Moment hierarchy for the spin-1/2 Heisenberg model on the stacked square-octagon lattice, J = (1, 1, 1)

Spins 1/2 sit on the infinite stacked square-octagon lattice (identical layers directly above each other). Its 3D cell has four sites (A1 to A4), and A4(0,−1,0) is A4 shifted by (0,−1,0) cells. Each cell's ten bonds form three symmetry classes:
class 1, J₁ = 1: A1–A2, A1–A3, A2–A4, A3–A4 (in a layer, making squares)
class 2, J₂ = 1: A1–A4(0,−1,0), A2–A3(1,0,0) (in a layer, making dimers)
class 3, J₃ = 1: A1–A1(0,0,1), A2–A2(0,0,1), A3–A3(0,0,1), A4–A4(0,0,1) (between layers, making chains)
H = Σ J Sᵢ·Sⱼ counts each bond once, with ħ = 1. Bound the ground-state energy per site, e.

Bounds and proved ranges are rounded outwards (lower ends down, upper ends up), and a tiny safety margin can shift even round values. Gaps and percentages come from the printed numbers.

Let c₁, c₂, c₃ be the means of ⟨S·S⟩ over each class. Then e = c₁ + 0.5 c₂ + c₃. Squares give a first bound. Their four-spin terms cancel by S×S = iS, and an unbonded pair is given its extreme S·S.
Let S be A1's spin, and L₁ the sum over A2, A3, L₂ the spin of A4(0,−1,0) and L₃ the sum over A1(0,0,1), A1(0,0,−1). For U = −3.5 S − 0.5 L₁ − 0.5 L₂ − 0.5 L₃ + iS×(L₁ + L₂ + L₃) and V = 1.8 + S·(L₁ + L₂ + L₃),
  0 ≤ U†·U + V² = 12.4275 + 12.1 S·L₁ + 12.1 S·L₂ + 12.1 S·L₃ + L₁² + 2L₁·L₂ + 2L₁·L₃ + L₂² + 2L₂·L₃ + L₃².
On average S·L₁ = 2c₁, S·L₂ = c₂, S·L₃ = 2c₃, L₁² ≤ 2, L₁·L₂ ≤ 0.5, L₁·L₃ ≤ 1, L₂² = 0.75, L₂·L₃ ≤ 0.5 and L₃² ≤ 2, so 24.2 c₁ + 12.1 c₂ + 24.2 c₃ ≥ −21.1775.
Multiplying by 0.04132 gives e ≥ −0.87506 + R, with the remainder R = 0.00006 c₁ + 0.00003 c₂ + 0.00006 c₃ (rounded away from zero). Since c₁ ≥ −3/4, c₂ ≥ −3/4 and c₃ ≥ −3/4, R ≥ −0.00012. So e ≥ −0.8752.

Any state bounds e from above. These repeat a unit along the given cell vectors, perhaps with commuting or disjoint gates on top, so that interval arithmetic can evaluate them on the infinite lattice.
optimized unit | repeated by | e ≤
eight unentangled spins | (1,0,1) (0,1,1) (0,0,2) | −0.625 + 10⁻⁶
eight spins with 20 commuting gates exp(−iθSᶻSᶻ), one a bond, in local axes | (1,0,1) (0,1,1) (0,0,2) | −0.7617
one 16-site cluster | (1,0,1) (1,0,−3) (0,1,1) | −0.7354
one 16-site cluster joined by four 4-site gates | (1,0,1) (1,0,−3) (0,1,1) | −0.7705

The matrix ⟨P†Q⟩ over any list of operators is positive semidefinite in every state. A ground state averaged over symmetries keeps its energy, so entries can be equated under translations and 16 point operations, and many vanish or coincide by spin symmetries and time reversal. Optimizing over the remaining entries, or moments, is a semidefinite program, whose dual certificate is verified in interval arithmetic. The list is centred on A1, with 1 included, and reach is the sum of an operator's sites' distances from the centre, in bonds. For example, with A1, A2, A4(0,−1,0) as sites 0 to 2, the matrix's real part, summed over components, includes
P \ Q | S₀ | S₁ | S₂ | iS₀×S₁ | iS₀×S₂
S₀ | 3/4 | c₁ | c₂ | −c₁ | −c₂
S₁ | c₁ | 3/4 | ⟨S₁·S₂⟩ | c₁ | 0
S₂ | c₂ | ⟨S₁·S₂⟩ | 3/4 | 0 | c₂
iS₀×S₁ | −c₁ | c₁ | 0 | 3/8 − (1/2)c₁ | (1/2)⟨S₁·S₂⟩
iS₀×S₂ | −c₂ | 0 | c₂ | (1/2)⟨S₁·S₂⟩ | 3/8 − (1/2)c₂

rung | operators added (how many) | moments | e ≥ | relative gap to −0.7705 | uncertified c₁, c₂, c₃ | seconds
1 | Sᵢ to reach 1 (6) | 8 | −1.8751 | 143% | −0.75, −0.75, −0.75 | <0.1
2 | Sᵢ to reach 3 (45) | 72 | −1.8751 | 143% | −0.75, −0.75, −0.75 | <0.1
3 | Sᵢ·Sⱼ on bonds to reach 3 (25) | 122 | −1.2148 | 58% | −0.49, −0.49, −0.49 | <0.1
4 | Sᵢ×Sⱼ on bonds to reach 5 (70) | 479 | −0.8305 | 7.8% | −0.33, −0.33, −0.33 | 0.3
5 | rank-2 SᵢSⱼ on bonds to reach 3 (25) | 479 | −0.8305 | 7.8% | −0.33, −0.33, −0.33 | 0.3
6 | products of spins two steps apart to reach 2 (69) | 1041 | −0.8143 | 5.7% | −0.33, −0.32, −0.33 | 1
7 | three-spin products to reach 3 (120) | 1394 | −0.8096 | 5.1% | −0.33, −0.32, −0.33 | 4
8 | Sᵢ to reach 5 (159); Sᵢ×Sⱼ on bonds to reach 7 (155); three-spin products to reach 4 (148) | 4369 | −0.8028 | 4.2% | −0.32, −0.31, −0.32 | 59
Rank 2 is the symmetric traceless part of the tensor product, and pairs two steps apart get all three products. Three-spin products live on connected triples, as Sᵢ(Sⱼ·Sₖ) and Sᵢ·(Sⱼ×Sₖ). The levels of a three-arm star require 2c₁ + c₂ ≥ −1.25, but rungs 1, 2 and 3 have −2.25, −2.25 and −1.47. Rung 4 has −0.99.

Starting from rung 7's −0.8096, each group of operators is either dropped or extended by one shell, and the extensions' gains were used to choose rung 8:
operators | e ≥ if dropped | next reach (how many) | moments | e ≥ if extended
Sᵢ | −0.8221 | 4 (90) | 1999 | −0.8071
Sᵢ·Sⱼ on bonds | −0.8096 | 5 (70) | 1671 | −0.8096
Sᵢ×Sⱼ on bonds | −0.8240 | 7 (155) | 2369 | −0.8050
rank-2 SᵢSⱼ on bonds | −0.8096 | 5 (70) | 1671 | −0.8096
products of spins two steps apart | −0.8128 | 4 (294) | 3137 | −0.8071
three-spin products | −0.8143 | 4 (148) | 1862 | −0.8090
Dropping Sᵢ×Sⱼ on bonds costs most, 0.0144 or 37% of that rung's gap. Of the extensions that were run, that of Sᵢ×Sⱼ on bonds gains most, 0.0046 or 12% of that rung's gap. Adding Sᵢ·Sⱼ on bonds gained 0.6603 at first, but none of that is lost by dropping them now.

Rung 8 raises the −0.8752 worked out above to −0.8028, with a separate certificate that isn't printed. So −0.8028 ≤ e ≤ −0.7705, which is 0.1455 to 0.1778 below the unentangled state's −0.625. Quantum Monte Carlo on 768 sites at temperature 1/40 gives an uncertified −0.7830 ± 0.0002, 61% of the way from the lower bound to the upper. Minimizing and maximizing a mean under rung 7 and e ≤ −0.7705 bounds it too.
symmetry-averaged mean | rung 8, uncertified | best trial state | proved range
c₁ | −0.323 | −0.318 | −0.413 to −0.211
c₂ | −0.314 | −0.305 | −0.474 to −0.144
c₃ | −0.323 | −0.300 | −0.404 to −0.217
S·S on A1–A4 (2 steps) | 0.212 | not run | ≥ 0.075
S·S on A1–A2(0,0,1) (2 steps) | 0.211 | not run | 0.136 to 0.246
S·S on A1–A4(0,0,1) (3 steps) | −0.202 | not run | −0.316 to −0.041
S·S on A1–A2(−1,0,1) (3 steps) | −0.189 | not run | not run
S·S on A1–A4(0,0,2) (4 steps) | 0.184 | not run | not run

At other values of J₂, rung 7 and a state with commuting gates, its repeating unit and angles chosen afresh for each row, give these bounds, beside the rung's uncertified means:
J₂ | e ≥ | e ≤ | relative gap | c₁ | c₂ | c₃ | S·S on A1–A4
0.25 | −0.7167 | −0.6645 | 7.9% | −0.35 | −0.17 | −0.34 | 0.22
0.5 | −0.7414 | −0.6931 | 7.0% | −0.35 | −0.23 | −0.34 | 0.22
0.75 | −0.7726 | −0.7255 | 6.5% | −0.34 | −0.27 | −0.33 | 0.22
1.25 | −0.8518 | −0.8017 | 6.2% | −0.31 | −0.36 | −0.32 | 0.21
1.5 | −0.8990 | −0.8456 | 6.3% | −0.30 | −0.40 | −0.30 | 0.20
2 | −1.0073 | −0.9454 | 6.5% | −0.26 | −0.47 | −0.28 | 0.18